A strict-correlation bound on the ground state of two electrons hopping on 5 sites in a row

A finite lattice model has two spin-polarized electrons, at most one per site. The sites are at A 0, B 1, C 2, D 3, E 4. The Coulomb pair energy 100/r is rounded to w = 100, 50, 33, 25 at distances r = 1, 2, 3, 4. A trap 10r² around C gives the rounded site energies v = A 40, B 10, C 0, D 10, E 40. With n_i counting the particles on site i, the Hamiltonian is Ĥ = T + Σ v_i n_i + W, where W is the total repulsion and T hops with amplitude −t = −5 along the bonds AB, BC, CD, DE. E₀ is its lowest eigenvalue.

Bounds are rounded outwards (lower ones down, upper ones up). Gaps come from the printed numbers.

The pair energies are
    B   C   D   E
A 100  50  33  25
B     100  50  33
C         100  50
D             100

Upper bounds. Without hopping, the best configuration (list of occupied sites) is BD, with repulsion 50 and site energy 20, so E₀ ≤ 70. A trial vector from diagonalizing 10 states gives E₀ ≤ 65.42, with ⟨n⟩ = A 0.10, B 0.88, C 0.04, D 0.88, E 0.10. Gaps are relative to the 4.58 that hopping gains.

Lower bounds. For any potential u, Ĥ = (T + Σ (v_i + u_i) n_i) + (W − Σ u_i n_i). The first part describes free fermions, and is at least the sum of its lowest filled levels, which are rounded down here. The second is classical, and is at least its minimum over the 10 configurations.
1. Take u = 0. The filled levels sum to −3.79 + 9.18 = 5.39. The classical minimum is 25, at AE. So E₀ ≥ 30.39 (gap 765%).
2. Take u = −v, which leaves bare hopping. The filled levels sum to −8.67 − 5.00 = −13.67. The classical minimum is 50 + 20 = 70, at BD. So E₀ ≥ 56.33 (gap 198%).
3. Take the mean field of the trial occupations, Σ_{j≠i} w_ij ⟨n_j⟩, rounded and shifted: u = (61, 0, 125, 0, 61). The filled levels sum to 9.29 + 9.72 = 19.01. The classical minimum is 50 − 186 = −136, at AC (tied with CE). So E₀ ≥ −116.99 (gap 3983%).
4. Maximize over u, which is Kohn–Sham theory with the strictly correlated functional, and round: u = (0, 19, 38, 19, 0). The filled levels sum to 23.90 + 27.06 = 50.96. The classical minimum is 50 − 38 = 12, at AC (tied with BD and CE). So E₀ ≥ 62.96 (gap 54%).

Before u is rounded, mixtures of the free ground states and of the classical minima share one density, A 0.10, B 0.81, C 0.19, D 0.81, E 0.10 (uncertified; rounding makes them total 2.01). The determinant of the filled levels is itself a trial state, with energy at most 68.6. The gap of 2.46 has two sources: the trial vector lies 1.30 above step 4's sum of levels and 1.16 above its classical minimum. Eight of the vector's likeliest configurations are
configuration | repulsion W | Σu | W − Σu above its minimum | probability
BD | 50 | 38 | 0 | 0.7812
AD | 33 | 19 | 2 | 0.0878
BE | 33 | 19 | 2 | 0.0878
BC | 100 | 57 | 31 | 0.0118
CD | 100 | 57 | 31 | 0.0118
AC | 50 | 38 | 0 | 0.0069
CE | 50 | 38 | 0 | 0.0069
AE | 25 | 0 | 13 | 0.0056

Changing the hopping, with u optimized anew and each gap relative to that hopping's gain:
t | E₀ ≥, with u = 0 | E₀ ≥, best u | E₀ ≤ | gap
2 | 34.1 | 68.53 | 69.20 | 84%
5 | 30.3 | 62.96 | 65.42 | 54%
20 | −1.4 | 24.95 | 30.51 | 14%
50 | −78.9 | −56.19 | −49.51 | 5.6%
200 | −485.8 | −465.56 | −458.12 | 1.4%